Is Seidl's plan optimal for three electrons with a softened Coulomb repulsion?

On a continuous line, the unit cells from x = 0 to 12 have constant densities ρ = A 0.1, B 0.2, C 0.2, D 0.3, E 0.3, F 0.4, G 0.4, H 0.3, J 0.3, K 0.2, L 0.2, M 0.1. Pairs at distance d repel with w = 1/√(d² + 16). V is the least mean repulsion of any plan, a joint distribution of the 3 positions with density ρ.

Bounds on V are rounded outwards (lower ones down, upper ones up), and percentages come from the printed numbers. Numbers after “at least” are rounded down, and those after “within” up, as is the constant κ.

With ∫xρ = 18 and ∫x²ρ = 132.60, the mean d² of a pair is at most (132.60 − 324/3) = 24.6, which would need a fixed centre of mass. As w is falling and convex in d², V ≥ 0.470.

The running totals of ρ are 0.1, 0.3, 0.5, 0.8, 1.1, 1.5, 1.9, 2.2, 2.5, 2.7, 2.9, 3. Seidl's plan puts particles where they reach t, t + 1 and t + 2, for t uniform in (0, 1), moving linearly through
t | positions | repulsion, at the unrounded positions
0 | 0, 4.67, 7.33 | 0.490
0.1 | 1, 5, 7.67 | 0.513
0.2 | 1.5, 5.25, 8 | 0.519
0.3 | 2, 5.5, 8.33 | 0.526
0.5 | 3, 6, 9 | 0.539
0.7 | 3.67, 6.5, 10 | 0.526
0.8 | 4, 6.75, 10.5 | 0.519
0.9 | 4.33, 7, 11 | 0.513
1 | 4.67, 7.33, 12 | 0.490
Integrating over t gives V ≤ 0.5209686. The plan would be optimal if w were convex in d, but w is concave below d ≈ 2.83. The tangent at d = 5.09 stays under w down to 0, and using it on that stretch makes w convex and gives V ≥ 0.5102679. The two differ because neighbours come within 2.67.

A plan on cell centres becomes a continuous one, with the same distances, when all particles slide together across their cells. This one gives V ≤ 0.5213:
probability | cells | d | repulsion, rounded
0.1 | AFH | 5, 7, 2 | 0.1562 + 0.1240 + 0.2236 = 0.5038
0.2 | BFJ | 4, 7, 3 | 0.1768 + 0.1240 + 0.2000 = 0.5008
0.1 | CFJ | 3, 6, 3 | 0.2000 + 0.1387 + 0.2000 = 0.5387
0.1 | CHH | 5, 5, 0 | 0.1562 + 0.1562 + 0.2500 = 0.5624
0.1 | DGK | 3, 6, 3 | 0.2000 + 0.1387 + 0.2000 = 0.5387
0.2 | DGL | 3, 7, 4 | 0.2000 + 0.1240 + 0.1768 = 0.5008
0.1 | EEK | 0, 5, 5 | 0.2500 + 0.1562 + 0.1562 = 0.5624
0.1 | EGM | 2, 7, 5 | 0.2236 + 0.1240 + 0.1562 = 0.5038

For a lower bound, take any plan and round each coordinate up or down at random, independently and without bias, to a mesh of spacing h. That adds a variance of h²/6 on average, so if w″ ≤ κ the repulsion rises by at most κh²/6 for each pair, or κh²/2 in all. Here w″ peaks at d² = 24, and κ = 0.00317 suffices. Whatever the plan, each cell's weight goes equally to its ends, giving node occupations m. So for any potential u on the nodes, the rounded plan costs at least the mesh bound, Σmu + min(repulsion − Σu), minimized over all their configurations. For h = 1, with an optimal u rounded:
x = 0, 1, 2, 3, 4, 5, 6, 7, 8, 9, 10, 11, 12: m = 0.05, 0.15, 0.2, 0.25, 0.3, 0.35, 0.4, 0.35, 0.3, 0.25, 0.2, 0.15, 0.05; u = 0, 0.0328, 0.0694, 0.1073, 0.1455, 0.1705, 0.1722, 0.1705, 0.1455, 0.1073, 0.0694, 0.0328, 0
Rounded down, Σmu is 0.36678 and the minimum is 0.15187, with particles at 3, 6 and 9.

Finer meshes, with upper bounds from sliding plans across cells of side h (the best of which stands for V in gap/V), give
h | nodes | mesh bound | κh²/2, rounded up | V ≥ | V ≤ | gap/V | time
1 | 13 | 0.5186 | 0.0016 | 0.5170 | 0.5213 | 0.83% | 0.02 s
1/2 | 25 | 0.51930 | 0.00040 | 0.51890 | 0.52008 | 0.23% | 0.02 s
1/4 | 49 | 0.519548 | 0.000100 | 0.519448 | 0.519691 | 0.047% | 0.04 s
1/8 | 97 | 0.519577 | 0.000025 | 0.519552 | 0.519619 | 0.013% | 0.1 s
1/16 | 193 | 0.5195906 | 0.0000062 | 0.5195844 | 0.5195982 | 0.0027% | 0.6 s
1/32 | 385 | 0.5195927 | 0.0000016 | 0.5195911 | 0.5195949 | 0.00073% | 4 s

In the finest mesh plan, particles can coincide, and the centre of mass has variance 0.77, against 1.2 in Seidl's. A particle's mean distance to its nearest neighbour, by its cell, is (uncertified)
cell | A | B | C | D | E | F | G | H | J | K | L | M
Seidl's plan | 4.33 | 3.75 | 3.25 | 2.88 | 2.68 | 2.83 | 2.83 | 2.68 | 2.88 | 3.25 | 3.75 | 4.33
mesh plan | 4.69 | 4.06 | 4.17 | 2.88 | 0.97 | 2.71 | 2.71 | 0.97 | 2.88 | 4.17 | 4.06 | 4.69

The best of these bounds are 0.5195911 ≤ V ≤ 0.5195949, so Seidl's plan is too high by at least 0.26%. Changing the range in w = 1/√(d² + s), and taking the better of the mesh h = 1/16 and the bounds from Seidl's plan:
s | V ≥ | V ≤ | Seidl's plan | which is
1 | 0.7559 | 0.7560 | 0.7560 | optimal, as the tangent at d = 1.28 leaves w unchanged at all its distances
6.25 | 0.637371 | 0.637395 | 0.637395 | within 0.0038%, but not proved optimal
42.25 | 0.38046 | 0.38048 | 0.38433 | too high by at least 1.0%
144 | 0.232669 | 0.232672 | 0.234166 | too high by at least 0.64%